Stretching zero-point energy of carbamic acid

Consider the 6 bonds of carbamic acid (SMILES NC(=O)O), with the dihedral O–C–O–H near 0°, leaving out all other motion: 1 is C–N (1.359 Å, a = 2 Å⁻¹); 2 is C–O (1.359 Å, a = 2.18 Å⁻¹); 3 is C–O (1.210 Å, a = 2.25 Å⁻¹); 4 is N–H (1.010 Å, a = 2.12 Å⁻¹); 5 is N–H (1.010 Å, a = 2.1 Å⁻¹); 6 is O–H (0.969 Å, a = 2.31 Å⁻¹). With Δrᵢ a bond's extension and aᵢ its Morse parameter, let xᵢ = aᵢΔrᵢ ∈ ℝ, pᵢ = −i∂/∂xᵢ and yᵢ = 1 − exp(−xᵢ). Wilson's kinetic matrix and B3LYP/def2-SVP force constants, rounded and without couplings under 0.4%, give symmetric matrices g and f. In cm⁻¹, H = p·gp + y·fy, with

p·gp = 10.4p₁² + 11.7p₂² + 12.4p₃² + 80.6p₄² + 79.1p₅² + 94.9p₆² − 4.3p₁p₂ − 7.4p₁p₃ − 5.3p₁p₄ − 4.8p₁p₅ − 7.6p₂p₃ − 2.9p₂p₆ − 5.4p₄p₅,
y·fy = 48500y₁² + 33700y₂² + 67100y₃² + 42200y₄² + 43500y₅² + 38400y₆² + 9000y₁y₂ + 12000(y₁y₃ + y₂y₃) + 550y₁y₄ + 510y₁y₅ − 460y₁y₆ − 360y₂y₄ + 1000y₂y₆ − 450y₃y₄ − 940y₃y₆ − 490y₄y₅.

Bound its lowest eigenvalue E. All claims are about this model, not about experiment.

Bounds, including any figure marked "at least", are rounded outwards (lower ones down, upper ones up); within lower bounds, ε and d·η/2 are rounded up, and the bonds' energies down. The percentages below come from the printed numbers.

Uncoupled, each bond would be a Morse oscillator with energy √(gᵢᵢfᵢᵢ) − gᵢᵢ/4, in all 707.611 + 625.000 + 909.062 + 1824.117 + 1835.178 + 1885.243 = 7786.211. Since |2gᵢⱼpᵢpⱼ| ≤ ε(gᵢᵢpᵢ² + gⱼⱼpⱼ²) for ε = |gᵢⱼ|/√(gᵢᵢgⱼⱼ), and likewise for f, paying for the cross terms leaves the shares (0.303, 0.445, 0.358, 0.874, 0.882, 0.956) of the gᵢᵢ and (0.763, 0.742, 0.752, 0.977, 0.988, 0.97) of the fᵢᵢ. So E ≥ 340.69 + 359.51 + 472.17 + 1686.61 + 1714.15 + 1815.6 = 6388.73, and with one quantum in bond 1 the next level is at least 7065.4.

Completing a square with any vector field F(x) gives p·gp ≥ div F − F·g⁻¹F. Take F = N(y − η) for a matrix N with diagonal d, so that div F = Σdᵢ(1 − yᵢ), and put η = f⁻¹d/2. What remains is a quadratic form, and

E ≥ tr N − d·η/2 whenever f − Nᵀg⁻¹N ⪰ 0.

For N = diag(429.3, 432.3, 624.8, 1729.9, 1750.6, 1875) that matrix has the pivots 25800, 13400, 19400, 3500, 1100, 3.30, and E ≥ 6841.9 − 61.53. The choice N = √(gf) makes the matrix vanish. Its trace is half the sum of the harmonic frequencies 1040.9, 1378.6, 1860.8, 3628.3, 3772.8, 3817.6, which before their rounding is at least 7749.53. It has d = (673.79, 592.49, 877.01, 1843.34, 1854.15, 1908.75) and η = (0.00549, 0.00679, 0.00568, 0.0220, 0.0214, 0.0249), whose unrounded values give d·η/2 ≤ 70.20.

From above, take the product of exp(−bᵢ(1 − mᵢ)xᵢ + bᵢyᵢ), with b = (68.29, 53.67, 73.56, 22.88, 23.45, 20.12) and means ⟨y⟩ = m = (0.0058, 0.00724, 0.00588, 0.022, 0.0214, 0.0249). Its energy is 3858.44 (kinetic) + 3858.22 (variances) + 70.93 (m·fm). Ritz's method multiplies it by polynomials in y. Each distance below is to the best opposite bound, 7679.33 or 7679.70, relative to the anharmonic correction 70.20.

method | bound | distance | time
N diagonal | ≥ 6780.37 | 1280% | 50 ms
N on bonds that meet (20 entries) | ≥ 7670.1 | 14% | 50 ms
N full (36 entries) | ≥ 7679.33 | 0.53% | 20 ms
degree 0 (1 function) | ≤ 7787.6 | 154% | 40 ms
degree 2 (28 functions) | ≤ 7688.8 | 13% | 40 ms
degree 4 (210 functions) | ≤ 7680.6 | 1.8% | 60 ms
degree 6 (924 functions) | ≤ 7679.78 | 0.64% | 70 ms
degree 8 (3003 functions) | ≤ 7679.70 | 0.53% | 200 ms

Temple's inequality cannot start, since 7065.4 is 614 below the trial energy. So 7679.33 ≤ E ≤ 7679.70 for carbamic acid, and the uncoupled value is too high by at least 100.

Forcing some entries of N to zero, and maximizing its trace again, shows what the 5 kinds of pair with the largest |NᵢⱼNⱼᵢ| are worth; the loss is the fall in the lower bound. Couplings are relative to the geometric mean of the diagonal, and the correlation of the y's is the Ritz state's.

pairs | bonds | in g | in f | correlation | loss
(1,3) | C–N, C–O | −0.326 | 0.105 | −0.215 | 200
(2,3) | C–O, C–O | −0.315 | 0.126 | −0.220 | 170
(1,2) | C–N, C–O | −0.195 | 0.111 | −0.163 | 92
(1,4) | C–N, N–H | −0.092 | 0.006 | −0.046 | 62
(1,5) | C–N, N–H | −0.084 | 0.006 | −0.041 | 55

For other masses, recalculate the full N, and the Ritz value at degree 8 with b and m adapted to the new g. A deuteron on bond 4 makes g₄₄ = 43.04 and 7190.03 ≤ E ≤ 7190.40. A deuteron on bond 5 makes g₅₅ = 42.25 and 7187.41 ≤ E ≤ 7187.78. A deuteron on bond 6 makes g₆₆ = 50.31 and 7171.01 ≤ E ≤ 7171.38. In this model deuterium therefore prefers bond 6 (O–H), by at least 16 cm⁻¹.

Gaps and ratios use the printed bounds unless stated. Intermediate decimals and uncertified values are each rounded from full precision. The final lower bound is that of the full N, kept to eight decimals.